Weighted clusters for a compass–Heisenberg-type model on a six-coordinated hexagonal net, K = (1, 1), J = −0.2

Spins 1/2 with Pauli matrices σ = (X, Y, Z) sit on an infinite six-coordinated hexagonal net. Its 3D cell has three sites (A1 to A3), and A3(0,0,−1) is A3 shifted by (0,0,−1) cells. Each cell's nine bonds form two symmetry classes:
class 1, K₁ = 1: x-bonds A1–A3(0,0,−1), A1–A3(0,1,−1); y-bonds A1–A2, A1–A2(1,1,0); z-bonds A2–A3, A2–A3(−1,0,0) (making a connected net)
class 2, K₂ = 1: x-bond A3–A3(0,1,0); y-bond A1–A1(1,1,0); z-bond A2–A2(1,0,0) (making chains)
H = Σ K σᵞᵢσᵞⱼ + J Σ σᵢ·σⱼ counts each bond once, with J = −0.2. Here γ is the bond's own axis. Bound the ground-state energy per site, e.

Bounds are rounded outwards (lower ones down, upper ones up), and a tiny safety margin can shift even round values. Unless stated otherwise, gaps and percentages come from the printed numbers.

Let k₁, k₂ be the means of ⟨σᵞσᵞ⟩ over each class and c₁, c₂ those of ⟨σ·σ⟩ over each class. Then e = 2k₁ + k₂ − 0.4 c₁ − 0.2 c₂. A symmetry that permutes the bonds' axes permutes X, Y and Z with them, by a rotation that includes time reversal if the permutation is odd. One bond is diagonal in Bell states, with levels −0.4, −1.2, 0.8, 0.8. Term by term, e ≥ −3 × 1.2 = −3.6000.

Any state bounds e from above. These repeat a unit along the given cell vectors, perhaps with commuting or disjoint gates on top, so that interval arithmetic can evaluate them on the infinite lattice.
optimized unit | repeated by | e ≤
twelve unentangled spins | (2,0,0) (0,2,0) (0,0,1) | −0.8605
twelve spins with 36 commuting gates exp(−iθSᶻSᶻ), one a bond, in local axes | (2,0,0) (0,2,0) (0,0,1) | −0.9611
one 12-site cluster | (2,0,0) (0,2,0) (0,0,1) | −0.9241
one 12-site cluster joined by three 4-site gates | (2,0,0) (1,0,−1) (0,2,0) | −0.9787

For Anderson's cluster bound, spread one cell's total couplings, 6 for k₁, 3 for k₂, −1.2 for c₁ and −0.6 for c₂, over the matching terms in a cluster, to make an operator W. Averaged over its symmetry copies, ⟨W⟩ = 3e in the ground state, so e ≥ λ/3 for its lowest eigenvalue λ. The weights can be tuned, and other terms added with weights that cancel over equivalent places, since neither changes that average. These are six of 47 clusters tried with tuned weights, each the best trade-off of bound and simplicity in its size range, except V, picked as a weaker contrast:
I, a class-1 bond with three of its nine neighbours: A1, A3(0,0,−1), A3(0,1,−1), A1(−1,−1,0), A2
II, A1 with its six neighbours: A1, A2, A2(1,1,0), A1(1,1,0), A1(−1,−1,0), A3(0,0,−1), A3(0,1,−1)
III, A1 with its six neighbours and two further sites: A1, A2, A2(1,1,0), A1(1,1,0), A1(−1,−1,0), A3(0,0,−1), A3(0,1,−1), A2(0,0,−1), A2(1,1,−1)
IV, a triangle with eight of its twelve neighbours: A3, A1(0,0,1), A3(0,1,0), A2, A2(1,1,0), A2(1,0,0), A2(0,1,0), A1(0,1,1), A1(0,−1,1), A3(0,−1,0), A3(0,2,0)
V, A1 with its six neighbours and four further sites: A1, A2, A2(1,1,0), A1(1,1,0), A1(−1,−1,0), A3(0,0,−1), A3(0,1,−1), A3, A3(0,1,0), A2(0,0,−1), A2(1,1,−1)
VI, a triangle with ten of its twelve neighbours: A3, A1(0,0,1), A3(0,1,0), A2, A2(1,1,0), A2(1,0,0), A2(0,1,0), A1(0,1,1), A1(0,−1,1), A3(0,−1,0), A3(0,2,0), A1(1,1,1), A1(−1,−1,1)

The table has certified lower bounds on e, with the number of free weights in brackets. The gap is from a row's best bound to the best trial state's energy, relative to that energy's magnitude, 0.9787.
cluster | sites | bonds by class | equal weights | tuned weights | added pair terms | added four-site terms | gap | seconds
I | 5 | 4+2 | −1.5213 | −1.4158 (8) | −1.4017 (16) | none free | 43% | 0.1
II | 7 | 6+3 | −1.4813 | −1.2234 (6) | −1.2219 (12) | none free | 25% | 0.4
III | 9 | 8+3 | −1.6015 | −1.2225 (8) | −1.2148 (28) | not run | 24% | 1
IV | 11 | 10+5 | −1.4450 | −1.2114 (12) | −1.2033 (42) | not run | 23% | 7
V | 11 | 10+4 | −1.6857 | −1.2218 (12) | −1.2069 (48) | not run | 23% | 10
VI | 13 | 10+7 | −1.5172 | −1.2081 (14) | −1.1887 (64) | not run | 21% | 59
On VI, tuned weights close 57% of the gap from −1.5172 and added pair terms 3.6%.

Number the sites of IV from 1 to 11. Each row's terms share its weight evenly.
for | terms | equal weight | mean in a ground state of that W | tuned weight
k₁ | 1–2, 2–3 | 1.2 | −0.421 | 1.689
k₁ | 1–4, 3–5 | 1.2 | −0.112 | 1.305
k₁ | 1–6, 3–7 | 1.2 | −0.112 | 1.306
k₁ | 1–9, 3–8 | 1.2 | −0.117 | 1.217
k₁ | 8–11, 9–10 | 1.2 | −0.757 | 0.483
k₂ | 1–3 | 0.6 | −0.088 | 1.259
k₂ | 1–10, 3–11 | 1.2 | −0.117 | 1.216
k₂ | 4–6, 5–7 | 1.2 | −0.768 | 0.525
c₁ | 1–2, 2–3 | −0.24 | 0.768 | −0.228
c₁ | 1–4, 3–5 | −0.24 | 0.688 | −0.362
c₁ | 1–6, 3–7 | −0.24 | 0.688 | −0.362
c₁ | 1–9, 3–8 | −0.24 | 0.682 | −0.365
c₁ | 8–11, 9–10 | −0.24 | 1.000 | 0.117
c₂ | 1–3 | −0.12 | 0.637 | −0.393
c₂ | 1–10, 3–11 | −0.24 | 0.682 | −0.331
c₂ | 4–6, 5–7 | −0.24 | 1.000 | 0.124
Equal weights let k₁ be −0.757 on 8–11 but −0.112 on the equivalent 1–6. Tuning gives these two terms the weights 0.24 and 0.65, and both means become −0.269 in a mixture of the tuned W's lowest states. With these rounded weights, interval Cholesky factorization proves W ≥ −3.6347, so e ≥ −1.2116. The table's −1.2114 comes from a separate certificate, with the weights tuned to seven decimals.

That optimum still tells apart operators that the lattice makes equivalent. Added terms equalize the sets (a), (b) and (c) in turn, each the best of up to four tried, using six of the 30 further free weights.
set | added terms | mean just before its turn | weight
(a) | X₂X₈, X₂X₉ | −0.007 | −0.02
(a) | Y₄Y₅ | 0.503 | 0.02
(b) | Y₃Y₄, Y₁Y₅ | 0.267 | −0.022
(b) | Y₆Y₁₀, Y₇Y₁₁ | 0.457 | 0.022
(c) | Z₁Z₂, Z₂Z₃ | 0.374 | −0.096
(c) | Y₁Y₄, Y₃Y₅ | 0.449 | 0.057
(c) | Y₁Y₆, Y₃Y₇ | 0.461 | 0.111
(c) | Z₃Z₈, Z₁Z₉ | 0.380 | −0.024
(c) | Z₈Z₁₁, Z₉Z₁₀ | 0.366 | −0.048
The 16 earlier weights are now 1.65, 1.327, 1.342, 1.18, 0.501, 1.23, 1.19, 0.58, −0.171, −0.396, −0.412, −0.347, 0.126, −0.38, −0.325, 0.105. With this rounding, W ≥ −3.6146, so e ≥ −1.2049, a gain of 0.0067. With unrounded weights, the three steps bring 37%, 20% and 42% of the gain (99% in all, owing to rounding). The table's −1.2033 comes from a separate certificate, with all 42 free weights tuned to seven decimals.

The best lower bound is the table's entry for VI with added pair terms, whose certificate isn't printed. So −1.1887 ≤ e ≤ −0.9787, which is 0.1182 to 0.3282 below the unentangled state's −0.8605. Diagonalizing 15 sites with periods (1,2,0) (1,0,1) (1,−1,−1) gives an uncertified −0.9798.
uncertified mean | optimum of cluster VI | best trial state | difference × coefficient in e
k₁ | −0.3416 | −0.0737 | 0.5358
k₂ | −0.1961 | −0.6978 | −0.5017
c₁ | 0.4779 | 0.4016 | 0.0305
c₂ | 0.5906 | −0.1359 | 0.1453
The last column adds up to 0.2099, which differs from cluster VI's gap of 0.2100 owing to rounding.

Retuning cluster IV, without added terms, at other values of J gives these bounds, beside its uncertified means:
J | e ≥ | k₁ | k₂ | c₁ | c₂
−0.8 | −2.6758 | −0.16 | −0.16 | 0.92 | 0.92
−0.6 | −2.1351 | −0.19 | −0.18 | 0.88 | 0.87
−0.4 | −1.6316 | −0.23 | −0.23 | 0.80 | 0.77
0 | −1.0001 | −0.22 | −0.56 | −0.22 | −0.56
0.2 | −1.4439 | −0.29 | −0.38 | −0.81 | −0.81
0.6 | −2.4440 | −0.31 | −0.30 | −0.89 | −0.75
Used as a trial state at another J, the original ground state has energy e + (2c₁ + c₂)(J + 0.2), which can't be below that row's bound. Since e ≤ −0.9787, J = 0 gives 2c₁ + c₂ ≥ (−1.0001 + 0.9787)/0.2 ≥ −0.107 and J = −0.8 gives 2c₁ + c₂ ≤ (−2.6758 + 0.9787)/(−0.6) ≤ 2.829.